Consistent marginals for the spin-½ XYZ two-sublattice chain with a staggered field along x

Each cell n ∈ ℤ has spins aₙ and bₙ of length ½ (ħ = 1), and

H = Σₙ [−aˣₙbˣₙ − bˣₙaˣₙ₊₁ − 0.5 (aʸₙbʸₙ + bʸₙaʸₙ₊₁) − 0.4 (aᶻₙbᶻₙ + bᶻₙaᶻₙ₊₁) + 0.25 aˣₙ − 0.25 bˣₙ].

Bound the ground-state energy per cell, e, by requiring a cluster's density matrix to look translation invariant.

Gaps and percentages come from the printed, rounded numbers, unless stated otherwise.

On the consecutive sites a₁, b₁, a₂, b₂, a₃ (written a₁…a₃), sharing each term equally among its copies gives

K = −(1/2) (aˣ₁bˣ₁ + aˣ₂bˣ₂ + bˣ₁aˣ₂ + bˣ₂aˣ₃) − (1/4) (aʸ₁bʸ₁ + aʸ₂bʸ₂ + bʸ₁aʸ₂ + bʸ₂aʸ₃) − (1/5) (aᶻ₁bᶻ₁ + aᶻ₂bᶻ₂ + bᶻ₁aᶻ₂ + bᶻ₂aᶻ₃) + (1/12) (aˣ₁ + aˣ₂ + aˣ₃) − (1/8) (bˣ₁ + bˣ₂),

whose translates add up to H. The lowest of the 32 levels of K is −0.502508. So e ≥ −0.502508 (bounds are verified and rounded outwards). Averaged over translations, the true state has the same reduced density matrix (marginal) on a₁b₁a₂ and a₂b₂a₃, and minimizing ⟨K⟩ under that condition raises the bound to −0.501530. To see what matters, each row below requires one more operator to have the same mean on all its copies in the cluster. Each was picked for its gain and simplicity, from up to 13 tried at that step.

operator | copies' means in the previous optimal density matrix | e ≥ | part of the full gain so far | lost if only this row is dropped (from unrounded values)
aˣₙbˣₙ | 0.249, 0.247 | −0.502213 | 30% | 36%
bˣₙaˣₙ₊₁ | 0.247, 0.249 | −0.501895 | 63% | 36%
aˣₙ | −0.496, −0.494, −0.496 | −0.501669 | 86% | 35%
aᶻₙbᶻₙaˣₙ₊₁ | 0.010, 0.006 | −0.501602 | 93% | 7%
aˣₙbᶻₙaᶻₙ₊₁ | 0.004, 0.008 | −0.501533 | 99.7% | 7%

The multipliers of these conditions add terms that cancel between translates. Rounded, they give the certificate

K′ = −0.12 aˣ₁bˣ₁ − 0.88 aˣ₂bˣ₂ − 0.88 bˣ₁aˣ₂ − 0.12 bˣ₂aˣ₃ − 0.25 aʸ₁bʸ₁ − 0.25 aʸ₂bʸ₂ − 0.25 bʸ₁aʸ₂ − 0.25 bʸ₂aʸ₃ − 0.2 aᶻ₁bᶻ₁ − 0.2 aᶻ₂bᶻ₂ − 0.2 bᶻ₁aᶻ₂ − 0.2 bᶻ₂aᶻ₃ + 0.25 aˣ₂ − 0.125 bˣ₁ − 0.125 bˣ₂ + 0.02 aᶻ₁bᶻ₁aˣ₂ − 0.02 aᶻ₂bᶻ₂aˣ₃ − 0.02 aˣ₁bᶻ₁aᶻ₂ + 0.02 aˣ₂bᶻ₂aᶻ₃.

The lowest of the 32 levels of K′ is −0.501551. So e ≥ −0.501551. The last row's −0.501533 uses the multipliers before rounding, and the full −0.501530 uses all the conditions, in separate certificates.

Matrix-product states of bond dimension χ give e ≤ −0.501409 (χ = 2) and −0.501410 (χ = 4 to 32). The best product state found has −0.500000, so the correlation energy is about 0.001410. The table's three lower bounds impose no condition, equal means for the terms of H, and equal marginals. The gap from the third to −0.501410 is given relative to the correlation energy.

best cluster tried of each length | states | no condition | terms of H | marginals | gap | time
a₁b₁a₂ | 8 | −0.5042 | −0.5042 | −0.5042 | 198% | 0.01 s
a₁…b₂ | 16 | −0.5032 | −0.5032 | −0.5032 | 127% | 0.02 s
a₁…a₃ | 32 | −0.502508 | −0.50162 | −0.501530 | 8.5% | 0.03 s
a₁…b₃ | 64 | −0.50197 | −0.50156 | −0.50152 | 7.8% | 0.05 s
a₁…a₄ | 128 | −0.50210 | −0.501463 | −0.501420 | 0.71% | 0.4 s
a₁…b₄ | 256 | −0.50178 | −0.501451 | −0.501420 | 0.71% | 4 s

Hence −0.501420 ≤ e ≤ −0.501410. The lower bound comes from the marginals on a₁…b₄, by a separate certificate that is not printed.

uncertified mean (a selection) | optimum on 5 spins | on 8 | trial state
aˣₙbˣₙ | 0.249 | 0.249 | 0.249
bˣₙaˣₙ₊₁ | 0.249 | 0.249 | 0.249
aʸₙbʸₙ | 0.016 | 0.014 | 0.014
bʸₙaʸₙ₊₁ | 0.016 | 0.014 | 0.014
aᶻₙbᶻₙ | −0.015 | −0.014 | −0.014
bᶻₙaᶻₙ₊₁ | −0.015 | −0.014 | −0.014
aˣₙ | −0.072 | −0.0001 | 0.498
bˣₙ | −0.072 | 0.0001 | 0.498

The optimum has entropy 0.98 bits on a₁…a₃ but 1.01 on a₁b₁a₂, a drop that no translation-invariant state can have. On a₁…b₄ the drop is 1.0 bits.